Ising model on the stretched diamond lattice: how to share the energy among clusters

The infinite stretched diamond lattice has sites (0,0,0), (1,1,1), repeated with periods (2,2,0), (2,−2,0) and (2,0,2), with metric R² = x² + y² + 3z². Each site has a spin σ = ±1, and H = Σ J σᵢσⱼ − Σ h σᵢ, counting each pair once, with couplings labelled by symmetry class.

class | R² | example | pairs per site
1 | 5 | (0,0,0) to (1,1,1) | 2
2 | 8 | (0,0,0) to (2,2,0) | 2
3 | 13 | (0,0,0) to (−3,1,1) | 4

Bound the ground-state energy per site, E₀, for (J₁, J₂, J₃, h) = (8, 4, 1, 17), (−6, 5, 4, 14) and (4, 1, 1, 16).

With spatial averages M = ⟨σ⟩ and C = ⟨σᵢσⱼ⟩, the energy per site is E = 2J₁C₁ + 2J₂C₂ + 4J₃C₃ − hM. If a cluster's energy ε averages to E over its symmetry images, then E₀ ≥ min ε. Equal shares divide each coefficient by the number of such terms in the cluster. Optimized shares, from a linear program, move weight between terms that are congruent under the lattice's symmetries. Consistent marginals also allow differences of congruent products that are not in H, which average to zero too. Every bound is checked exactly on all states. The clusters need not be nested, and a site's letter also stands for its value.

sites | cluster | terms in M, C₁, C₂, C₃ | states up to symmetry
5 | a (0,0,0), b (2,2,0), c (3,−1,1), d (1,1,1), e (−1,3,1) | 5, 2, 3, 4 | 18
6 | a (2,−2,0), b (0,0,0), c (4,0,0), d (2,2,0), e (3,−1,1), f (1,1,1) | 6, 4, 5, 4 | 24
8 | a (1,−1,−1), b (3,1,−1), c (2,−2,0), d (0,0,0), e (4,0,0), f (2,2,0), g (3,−1,1), k (1,1,1) | 8, 8, 6, 8 | 51
9 | a (0,0,0), b (2,2,0), c (−1,−1,1), d (3,−1,1), e (1,1,1), f (−1,3,1), g (3,3,1), k (2,0,2), l (0,2,2) | 9, 8, 6, 8 | 110
13 | a (1,−1,−1), b (−1,1,−1), c (0,−4,0), d (−2,−2,0), e (2,−2,0), f (−4,0,0), g (0,0,0), k (4,0,0), l (−2,2,0), m (2,2,0), o (0,4,0), p (−1,−1,1), r (1,1,1) | 13, 8, 14, 16 | 1236

The 5-site cluster can be checked by hand. The table below lists its states up to symmetry, with their sums of the terms in M, C₁, C₂, C₃, and their energies.
For (8, 4, 1, 17), equal shares for (M, C₁, C₂, C₃) are (−17/5, 8, 8/3, 1), which gives ε₁ ≥ −373/15. Adding (139/60)(c + e) − (31/10)d − (23/30)(a + b) − (19/12)(cd + de) + (19/6)ab, which averages to 0, gives ε₁′ ≥ −37/3.
For (−6, 5, 4, 14), equal shares are (−14/5, −6, 10/3, 4), which gives ε₂ ≥ −512/15. Adding −(7/10)(c + e) + (47/15)d − (13/15)(a + b) − (7/2)(cd + de) + 7ab, which averages to 0, gives ε₂′ ≥ −52/3.
For (4, 1, 1, 16), equal shares are (−16/5, 4, 2/3, 1), which gives ε₃ ≥ −214/15. Adding (6/5)(c + e) − (4/5)d − (4/5)(a + b) − (2/3)(cd + de) + (4/3)ab, which averages to 0, gives ε₃′ ≥ −10.

abcde | sums of its terms | 15ε₁ | 3ε₁′ | 15ε₂ | 3ε₂′ | 15ε₃ | ε₃′
+++++ | 5, 2, 3, 4 | 165 | 33 | 0 | 0 | −30 | −2
++++− | 3, 2, 1, 0 | 127 | 21 | −256 | −26 | −14 | −2
+++−+ | 3, −2, −1, 4 | −373 | −37 | 244 | 72 | −214 | −10
+++−− | 1, −2, 1, 0 | −251 | −36 | 188 | 44 | −158 | −10
++−+− | 1, 2, −1, −4 | 89 | 9 | −512 | −52 | 2 | −2
++−−− | −1, −2, 3, −4 | −129 | −35 | 132 | 16 | −102 | −10
+−+++ | 3, 0, 1, 0 | −113 | −37 | −76 | −52 | −134 | −10
+−++− | 1, 0, −1, 0 | −91 | −37 | −92 | −30 | −58 | −6
+−+−+ | 1, 0, −3, 0 | −171 | −11 | −192 | −52 | −78 | −2
+−+−− | −1, 0, −1, 0 | 11 | 2 | −8 | −32 | 38 | 2
+−−+− | −1, 0, −3, 0 | −69 | −37 | −108 | −8 | 18 | −2
+−−−− | −3, 0, 1, 0 | 193 | 15 | 176 | −12 | 154 | 6
−−+++ | 1, −2, 3, −4 | −231 | −37 | 48 | 20 | −198 | −10
−−++− | −1, −2, 1, 0 | −149 | −25 | 272 | 90 | −62 | −2
−−+−+ | −1, 2, −1, −4 | 191 | 85 | −428 | −52 | 98 | 14
−−+−− | −3, 2, 1, 0 | 433 | 110 | −4 | 16 | 274 | 22
−−−+− | −3, −2, −1, 4 | −67 | −13 | 496 | 160 | 74 | 6
−−−−− | −5, 2, 3, 4 | 675 | 135 | 420 | 84 | 450 | 30

For (8, 4, 1, 17), take σ = −1 only where y ≡ 0 mod 3 (6-site cell). Its moments (M, C₁, C₂, C₃) are (1/3, −1/3, −1/3, 1/3), so E₀ ≤ −37/3. The table gives a lowest state of each cluster under equal shares, and its lower bounds. Gaps, in brackets, are relative to the ordering energy (a uniformly random configuration’s energy minus this one’s), 37/3. Consistent marginals gain nothing over optimized shares on these clusters.

sites | lowest state | equal | optimized
5 | +++−+ | −373/15 (102%) | −37/3
6 | ++++−− | −53/3 (43%) | −37/3
8 | +−+−++−+ | −155/12 (4.7%) | −37/3
9 | −−+++++−− | −125/9 (13%) | −37/3
13 | +++−−+−+−−+++ | −1917/91 (71%) | −37/3

So E₀ = −37/3. On 5 sites equal shares pick +++−+, which, averaged over the cluster's symmetries, gives ⟨ab⟩ = 1 but ⟨cd⟩ = −1, although these are congruent.

For (−6, 5, 4, 14), take σ = −1 only where 5x + y + 3z ≡ 0, 1, 4, 21 mod 24 (12-site cell). Its moments are (1/3, 1/3, −1/3, −1/6), so E₀ ≤ −44/3. Gaps, in brackets, are relative to the ordering energy, 44/3. An entry “same” repeats the bound to its left.

sites | lowest state | equal | optimized | marginals
5 | ++−+− | −512/15 (133%) | −52/3 (18%) | same
6 | +−+−+− | −30 (105%) | −52/3 (18%) | same
8 | +−+++−+− | −125/6 (42%) | −52/3 (18%) | same
9 | ++−−+−−++ | −188/9 (42%) | −52/3 (18%) | same
13 | +++−+++−++−−+ | −1803/91 (35%) | −424/27 (7.1%) | −44/3

So E₀ = −44/3. On 13 sites optimized shares still allow +++−+++++−++− (4/27), +++−+++−++−−+ (4/27), +++−+++−+−−−+ (8/27), +++−−+++−−+++ (1/27), +−+−++−−++−−+ (8/27) and −−++++−++++−− (2/27), which give ⟨dgm⟩ = 11/27 but ⟨cdf⟩ = −13/27.

For (4, 1, 1, 16), take σ = −1 only where x ≡ 0 mod 2 (2-site cell). Its moments are (0, −1, 1, −1), so E₀ ≤ −10. Gaps, in brackets, are relative to the ordering energy, 10. Consistent marginals gain nothing over optimized shares on these clusters.

sites | lowest state | equal | optimized
5 | +++−+ | −214/15 (43%) | −10
6 | ++++−− | −46/3 (53%) | −10
8 | ++−−−−++ | −10 | same
9 | −−+++++−− | −106/9 (18%) | −10
13 | −−+++++++++−− | −210/13 (62%) | −10

So E₀ = −10.

The linear programs for the two largest clusters took 0.05 s on 9 sites and 0.7 s on 13 sites.